Anderson's cluster bound for the Ising model in a tilted field on the infinite body-centred cubic lattice

Each site is bonded to its eight nearest neighbours. With Pauli matrices, H = Σ J ZᵢZⱼ − Σ h Xᵢ − Σ b Zᵢ. Enclose the ground-state energy per site, e₀, for
  (a) J = −1; h = 10; b = 1
  (b) J = −1; h = 8; b = 1
  (c) J = −1; h = 12; b = 1

Bounds are rounded outwards (lower ones down, upper ones up). Percentages come from the rounded numbers as printed.

(a) The lattice contains a square, with bonds 1–2, 1–4, 2–3, 3–4. Let K be the same model on this cluster, with J = −4; h = 10; b = 1. Its couplings total ΣJ = −16, Σh = 40, Σb = 4, which is what H has for 4 sites, counting half of each bond at a site. The lattice's symmetries reach every site and every bond, so all copies of K add up to a multiple of H. Hence e₀ is at least K's lowest level divided by that number of sites.

No off-diagonal element is positive, so by Perron–Frobenius some ground state is nonnegative and has every symmetry. Up to the site permutations (1 2 3 4) and (1 3), the amplitudes (with their weights) are ψ₁ on ↑↑↑↑ (1), ψ₂ on ↓↑↑↑ (4), ψ₃ on ↓↓↑↑ (4), ψ₄ on ↓↑↓↑ (2), ψ₅ on ↓↓↓↑ (4), ψ₆ on ↓↓↓↓ (1). The weight w counts the configurations that share an amplitude. K is symmetric for the squared norm Σ wψ², and ⟨K⟩ = Σ wψ(Kψ)/Σ wψ². On the amplitudes, K acts as
  (Kψ)₁ = −20ψ₁ − 40ψ₂
  (Kψ)₂ = −10ψ₁ − 2ψ₂ − 20ψ₃ − 10ψ₄
  (Kψ)₃ = −20ψ₂ − 20ψ₅
  (Kψ)₄ = −20ψ₂ + 16ψ₄ − 20ψ₅
  (Kψ)₅ = −20ψ₃ − 10ψ₄ + 2ψ₅ − 10ψ₆
  (Kψ)₆ = −40ψ₅ − 12ψ₆
For any positive ψ, the lowest level is a weighted average of the entry-by-entry ratios Kψ/ψ, as the overlap of ψ with that nonnegative ground state shows. So the least ratio is a lower bound (Barta). ψ = (97, 54, 44, 32, 39, 52) gives Kψ = (−4100, −2278, −1860, −1348, −1642, −2184), so e₀ ≥ (−465/11)/4 = −465/44 ≥ −10.5682.

For an upper bound, give every site the unnormalized amplitudes (3, 2) on ↑, ↓, with ⟨Z⟩ = 5/13 and ⟨X⟩ = 12/13. With 4 bonds per site, e₀ ≤ −4·(5/13)·(5/13) − 10·(12/13) − 5/13 = −1725/169 ≤ −10.2071.

Hence −10.5682 ≤ e₀ ≤ −10.2071, a gap of 3.5% of the trial energy's depth below the spectrum's mean (at 0).

(b) The lattice contains a star with six arms, with bonds 1–2, 1–3, 1–4, 1–5, 1–6, 1–7. Let K be the same model on this cluster, with J = −6; h = 24 on site 1 and 8 elsewhere; b = 3 on site 1 and 1 elsewhere. Its couplings total ΣJ = −36, Σh = 72, Σb = 9, which is what H has for 9 sites.

Up to the site permutations (2 3 4 5 6 7) and (2 3), the amplitudes (with their weights) are ψ₁ on ↑↑↑↑↑↑↑ (1), ψ₂ on ↓↑↑↑↑↑↑ (1), ψ₃ on ↑↓↑↑↑↑↑ (6), ψ₄ on ↓↓↑↑↑↑↑ (6), ψ₅ on ↑↓↓↑↑↑↑ (15), ψ₆ on ↓↓↓↑↑↑↑ (15), ψ₇ on ↑↓↓↓↑↑↑ (20), ψ₈ on ↓↓↓↓↑↑↑ (20), ψ₉ on ↑↓↓↓↓↑↑ (15), ψ₁₀ on ↓↓↓↓↓↑↑ (15), ψ₁₁ on ↑↓↓↓↓↓↑ (6), ψ₁₂ on ↓↓↓↓↓↓↑ (6), ψ₁₃ on ↑↓↓↓↓↓↓ (1), ψ₁₄ on ↓↓↓↓↓↓↓ (1). Now
  (Kψ)₁ = −45ψ₁ − 24ψ₂ − 48ψ₃
  (Kψ)₂ = −24ψ₁ + 33ψ₂ − 48ψ₄
  (Kψ)₃ = −8ψ₁ − 31ψ₃ − 24ψ₄ − 40ψ₅
  (Kψ)₄ = −8ψ₂ − 24ψ₃ + 23ψ₄ − 40ψ₆
  (Kψ)₅ = −16ψ₃ − 17ψ₅ − 24ψ₆ − 32ψ₇
  (Kψ)₆ = −16ψ₄ − 24ψ₅ + 13ψ₆ − 32ψ₈
  (Kψ)₇ = −24ψ₅ − 3ψ₇ − 24ψ₈ − 24ψ₉
  (Kψ)₈ = −24ψ₆ − 24ψ₇ + 3ψ₈ − 24ψ₁₀
  (Kψ)₉ = −32ψ₇ + 11ψ₉ − 24ψ₁₀ − 16ψ₁₁
  (Kψ)₁₀ = −32ψ₈ − 24ψ₉ − 7ψ₁₀ − 16ψ₁₂
  (Kψ)₁₁ = −40ψ₉ + 25ψ₁₁ − 24ψ₁₂ − 8ψ₁₃
  (Kψ)₁₂ = −40ψ₁₀ − 24ψ₁₁ − 17ψ₁₂ − 8ψ₁₄
  (Kψ)₁₃ = −48ψ₁₁ + 39ψ₁₃ − 24ψ₁₄
  (Kψ)₁₄ = −48ψ₁₂ − 24ψ₁₃ − 27ψ₁₄
ψ = (85, 27, 46, 19, 26, 15, 16, 13, 11, 13, 9, 15, 8, 18) gives Kψ = (−6681, −2061, −3602, −1483, −2050, −1149, −1248, −1017, −847, −1011, −639, −1135, −552, −1398), so e₀ ≥ (−1025/13)/9 = −1025/117 ≥ −8.7607.

For an upper bound, give every site the unnormalized amplitudes (2, 1) on ↑, ↓, with ⟨Z⟩ = 3/5 and ⟨X⟩ = 4/5. With 4 bonds per site, e₀ ≤ −4·(3/5)·(3/5) − 8·(4/5) − 3/5 = −8.44.

Hence −8.7607 ≤ e₀ ≤ −8.44, a gap of 3.8% of the trial energy's depth below the spectrum's mean (at 0).

(c) The lattice contains a star with six arms, with bonds 1–2, 1–3, 1–4, 1–5, 1–6, 1–7. Let K be the same model on this cluster, with J = −6; h = 36 on site 1 and 12 elsewhere; b = 3 on site 1 and 1 elsewhere. Its couplings total ΣJ = −36, Σh = 108, Σb = 9, which is what H has for 9 sites.

Now
  (Kψ)₁ = −45ψ₁ − 36ψ₂ − 72ψ₃
  (Kψ)₂ = −36ψ₁ + 33ψ₂ − 72ψ₄
  (Kψ)₃ = −12ψ₁ − 31ψ₃ − 36ψ₄ − 60ψ₅
  (Kψ)₄ = −12ψ₂ − 36ψ₃ + 23ψ₄ − 60ψ₆
  (Kψ)₅ = −24ψ₃ − 17ψ₅ − 36ψ₆ − 48ψ₇
  (Kψ)₆ = −24ψ₄ − 36ψ₅ + 13ψ₆ − 48ψ₈
  (Kψ)₇ = −36ψ₅ − 3ψ₇ − 36ψ₈ − 36ψ₉
  (Kψ)₈ = −36ψ₆ − 36ψ₇ + 3ψ₈ − 36ψ₁₀
  (Kψ)₉ = −48ψ₇ + 11ψ₉ − 36ψ₁₀ − 24ψ₁₁
  (Kψ)₁₀ = −48ψ₈ − 36ψ₉ − 7ψ₁₀ − 24ψ₁₂
  (Kψ)₁₁ = −60ψ₉ + 25ψ₁₁ − 36ψ₁₂ − 12ψ₁₃
  (Kψ)₁₂ = −60ψ₁₀ − 36ψ₁₁ − 17ψ₁₂ − 12ψ₁₄
  (Kψ)₁₃ = −72ψ₁₁ + 39ψ₁₃ − 36ψ₁₄
  (Kψ)₁₄ = −72ψ₁₂ − 36ψ₁₃ − 27ψ₁₄
ψ = (99, 44, 69, 38, 50, 35, 38, 34, 30, 35, 25, 37, 22, 41) gives Kψ = (−11007, −4848, −7695, −4238, −5590, −3889, −4218, −3786, −3354, −3845, −2771, −4121, −2418, −4563), so e₀ ≥ (−559/5)/9 = −559/45 ≥ −12.4223.

For an upper bound, give every site the unnormalized amplitudes (5, 4) on ↑, ↓, with ⟨Z⟩ = 9/41 and ⟨X⟩ = 40/41. With 4 bonds per site, e₀ ≤ −4·(9/41)·(9/41) − 12·(40/41) − 9/41 ≤ −12.1195.

Hence −12.4223 ≤ e₀ ≤ −12.1195, a gap of 2.5% of the trial energy's depth below the spectrum's mean (at 0).